Two qubits with antisymmetric exchange, and one mode with longitudinal coupling

With Pauli matrices X, Y, Z and an untruncated oscillator a, in units of a's quantum,
H = 0.5(Z₁ + Z₂) + X₁Z₂ − Z₁X₂ + a†a + 0.8Z₁(a + a†).
Bound the ground energy E from below, by sums of squares and by constraints on the ground state's moments.

Bounds are rounded outwards (lower ones down, upper ones up). Gaps and percentages come from the printed numbers, unless stated otherwise.

H is real. A Ritz state with up to 10 quanta gives E ≤ −2.59272454, which is S ≈ 0.357 below the uncoupled level at −2.236. Dropping the square A†A with A = 0.8Z₁ + a leaves −0.64 + 0.5(Z₁ + Z₂) + X₁Z₂ − Z₁X₂, so E ≥ −2.8761, a gap of 0.79 S.

Any other squares A†A may be dropped too, if what remains acts on the qubits alone. Letting A combine a, a† and qubit operators of the same symmetry gives −2.6166, closing 92% of that gap. Further terms in A, the best pair first, with the runners-up in brackets:
Z₁a and Z₁a†: −2.5991, 98% closed (in their place, the pair with X₂a would reach about −2.6011 and that with X₁Z₂a −2.6032).
X₁Z₂a and X₁Z₂a†: −2.59354, 99.7% closed (in their place, the pair with iY₁Z₂a would reach about −2.59354 and that with iX₁Y₂a −2.59382).

Pruned and rounded, such a certificate is H = R + Σ Qᵢⱼvᵢ†vⱼ, with Q positive semidefinite and given by its lower triangle:
v = (1, Z₁, X₁Z₂, a, a†, Z₁a, Z₁a†),
Q = [0.854; 0.144, 0.098; 0.5, 0.121, 0.313; −0.346, 0.017, −0.164, 0.359; 0.27, 0.057, 0.164, −0.108, 0.089; 0.408, −0.009, 0.202, −0.106, 0.106, 0.418; 0.318, 0.085, 0.202, −0.106, 0.106, 0.108, 0.134].
Expanding reproduces H's terms with oscillators, here up to adjoints:
Z₁a: 0.408 + 0.318 + 0.017 + 0.057 = 0.8
a†a: 0.359 + 0.089 + 0.418 + 0.134 = 1
a: −0.346 + 0.27 − 0.009 + 0.085 = 0
X₁Z₂a: −0.164 + 0.164 = 0
iY₁Z₂a: −0.202 + 0.202 = 0
a²: −0.108 + 0.108 = 0
Z₁a²: −0.106 + 0.106 = 0
Z₁a†a: −2·0.106 + 2·0.106 = 0
What remains is R = −1.488 + 0.5Z₂ − Z₁X₂, whose lowest eigenvalue gives E ≥ −2.607. This short version closes 95% of the first gap.

Allowing every A that is linear in the oscillator is the same as minimizing ⟨H⟩ over moments of degree 2 with all ⟨A†A⟩ ≥ 0, and gives −2.59354. An eigenstate also has ⟨[H, O]⟩ = 0, which that optimum violates. Of the most violated cases, these four gain most, with shares from unrounded bounds:
[H, X₁Z₂a] = 0.8iY₁Z₂ − X₁Z₂a + iY₁Z₂a + 1.6i(Y₁Z₂a² + Y₁Z₂a†a) has the mean 0.015. Imposed alone, it closes 7.3% of what is left.
[H, Z₁a²] = −1.6a − 2Z₁a² − 2iY₁Z₂a² has the mean −0.022. Imposed alone, it closes 6.1% of what is left.
[H, Y₁Y₂a] = −0.8iX₁Y₂ − i(X₁Y₂a + Y₁X₂a) − Y₁Y₂a − 1.6i(X₁Y₂a² + X₁Y₂a†a) has the mean 0.014. Imposed alone, it closes 5.7% of what is left.
[H, X₂a²] = −1.6Z₁X₂a − 2X₂a² + iY₂a² + 2iX₁Y₂a² has the mean −0.020. Imposed alone, it closes 5.4% of what is left.
A ground state has ⟨O†[H, O]⟩ ≥ 0 as well, since O cannot lower its energy. One case limits the fourth moment:
O = a²: ⟨1.6Z₁a†²a + 2a†²a²⟩ ≤ 0.

In the table O runs over the products whose commutator fits the degree, and ⟨Oᵢ†[H, Oⱼ]⟩ is a positive matrix.
constraints | moments | lower bound | gap/S | time
degree 2: squares | 51 | −2.59354 | 0.0023 | 10 ms
and [H, O] | 51 | −2.59309 | 0.0010 | 10 ms
and O†[H, O] | 51 | −2.59309 | 0.0010 | 40 ms
degree 4: squares alone | 125 | −2.59354 | 0.0023 | 50 ms
and O†[H, O] for O = a² | 125 | −2.592792 | 1.9e-4 | 30 ms
and [H, O] | 125 | −2.592764 | 1.1e-4 | 40 ms
and O†[H, O] | 125 | −2.59272457* | 8.4e-8 | 0.2 s
*Proved, but the solver was too inaccurate to tell whether these constraints give more.
Squares of degree 4 alone gain nothing, as their quartic terms cannot cancel. The solver's residuals are bounded with the ground state's ‖aᵏψ‖ ≤ 0.8ᵏ, which follows from taking those powers for O. Maximizing ⟨H⟩ under the last row's constraints gives E ≤ −2.5927244 with no trial state.

With ⟨H⟩ held below the Ritz bound, the sixth row encloses these moments of the equal mixture of ground states:
moment | first row's optimum (uncertified) | proved
⟨Z₁⟩ | −0.717 | [−0.7208, −0.7205]
⟨Z₂⟩ | −0.447 | [−0.4473, −0.4471]
⟨X₁Z₂⟩ | −0.620 | [−0.6200, −0.6198]
⟨Z₁X₂⟩ | 0.894 | [0.8943, 0.8945]
⟨Z₁a⟩ | −0.543 | [−0.5417, −0.5415]
⟨a²⟩ | 0.435 | [0.4332, 0.4334]
⟨a†a⟩ | 0.372 | [0.3719, 0.3721]